9 repelling beads joined by 11 springs

Classical beads a to i move in three dimensions. Each of the springs ab, ac, ah, bc, bd, de, ef, ei, fg, fi, gh has the energy r²/2, and each of the 36 pairs of beads adds 1/r², r being their distance. Springs can cross. Enclose the lowest energy E₀.

Bounds are rounded outwards (lower ones down, upper ones up), the best c down, and energies in other dimensions up. Gaps come from the printed bounds.

For any w > 0, 1/r² ≥ m(w) − wr²/2 with m = √(2w), and equality at w = 2/r⁴. Giving each pair a weight w leaves Σ m(w) plus a quadratic form in the positions, with the matrix Ω = L − L(w), where L is the springs' graph Laplacian and L(w) that of the weights. So Ω ⪰ 0 proves E₀ ≥ Σ m(w).

Equal weights. The degrees are 3, 3, 2, 2, 3, 3, 2, 2, 2, and det(λ − L) = λ(λ⁴ − 11λ³ + 41λ² − 57λ + 19)(λ⁴ − 11λ³ + 41λ² − 59λ + 27). Its lowest nonzero root, 0.4769, must cover the eigenvalue 9w of L(w), so w = 0.05298 (rounded down) and E₀ ≥ 11.71.

Paths. There are 11, 11, 11, 3 pairs at graph distances D = 1, 2, 3, 4. Try w = c/D⁴. By Cauchy–Schwarz a pair's r² is at most D times the sum of r² along a shortest path, so it loads each spring there by c/D³, shared equally among such paths. The loads, divided by c, are
bd de: 1 + 3/8 + 5/27 + 2/64 = 1.5914
ah fg: 1 + 3/8 + 4/27 + 1/64 = 1.5388
gh: 1 + 2/8 + 5/27 + 1/64 = 1.4508
ab ef: 1 + 2/8 + 3/27 + (1/2)/64 = 1.3689
bc ei: 1 + 1/8 + 1/27 + (3/2)/64 = 1.1855
ac fi: 1 + 1/8 + 1/27 + (1/2)/64 = 1.1698
Loads up to 1 keep Ω ⪰ 0, so c ≈ 0.6284. The unrounded c gives m ≈ 1.1210, 0.2803, 0.1246, 0.0701 and E₀ ≥ 16.99. Testing Ω directly allows c = 0.7176, for 18.16.

Free weights. E is convex in the Gram matrix of the beads, so its minimum in 8 dimensions is easy to find, and its unrounded distances give the best w, here rounded down.
pairs | D | r | w | m
ab ef | 1 | 1.308 | 0.683 | 1.16876
ac fi | 1 | 1.236 | 0.856 | 1.30843
ah fg | 1 | 1.370 | 0.567 | 1.06489
bc ei | 1 | 1.238 | 0.85 | 1.30384
bd de | 1 | 1.380 | 0.552 | 1.05071
gh | 1 | 1.338 | 0.624 | 1.11714
ad df | 2 | 2.387 | 0.0615 | 0.35071
ag fh | 2 | 2.473 | 0.0534 | 0.32680
be | 2 | 2.561 | 0.0464 | 0.30463
bh eg | 2 | 2.371 | 0.0633 | 0.35581
cd di | 2 | 2.617 | 0.0426 | 0.29189
ch gi | 2 | 2.605 | 0.0434 | 0.29462
ae bf | 3 | 3.135 | 0.0207 | 0.20347
af | 3 | 3.170 | 0.0198 | 0.19900
bg eh | 3 | 3.008 | 0.0244 | 0.22091
bi ce | 3 | 3.756 | 0.01 | 0.14142
cg hi | 3 | 3.654 | 0.0112 | 0.14967
dg dh | 3 | 2.882 | 0.0289 | 0.24042
ai cf | 4 | 4.134 | 0.00684 | 0.11696
ci | 4 | 4.909 | 0.00344 | 0.08295
Ω has the diagonal 0.732, 0.75, 0.177, 0.63, 0.75, 0.732, 0.584, 0.584, 0.177, and exact elimination finds only the positive pivots 0.732, 0.613, 0.07, 0.223, 0.114, 0.465, 0.02, 0.0008. So E₀ ≥ 18.8823. Weights of 14 digits (<0.01 s) give 18.892139, and with the best of 150 descents in 3D,
18.892139 ≤ E₀ ≤ 18.892140.

Relative to the upper bound, the gap is 38% with equal weights, 10% with paths, 3.9% with the best c and under 0.0001% with free weights. The relaxed optimum spans 2 dimensions (numerically), with Σx² = 21.2, 8.22 along its principal axes. In a ground state the form ½ Σ Ω_ij x_i·x_j of the 14-digit weights can't exceed their gap, 1×10⁻⁶. Past its lowest 3, the eigenvalues of that Ω exceed 0.17, so the squared distances from a plane sum to at most 2×10⁻⁵. In 1D the best found is 29.349.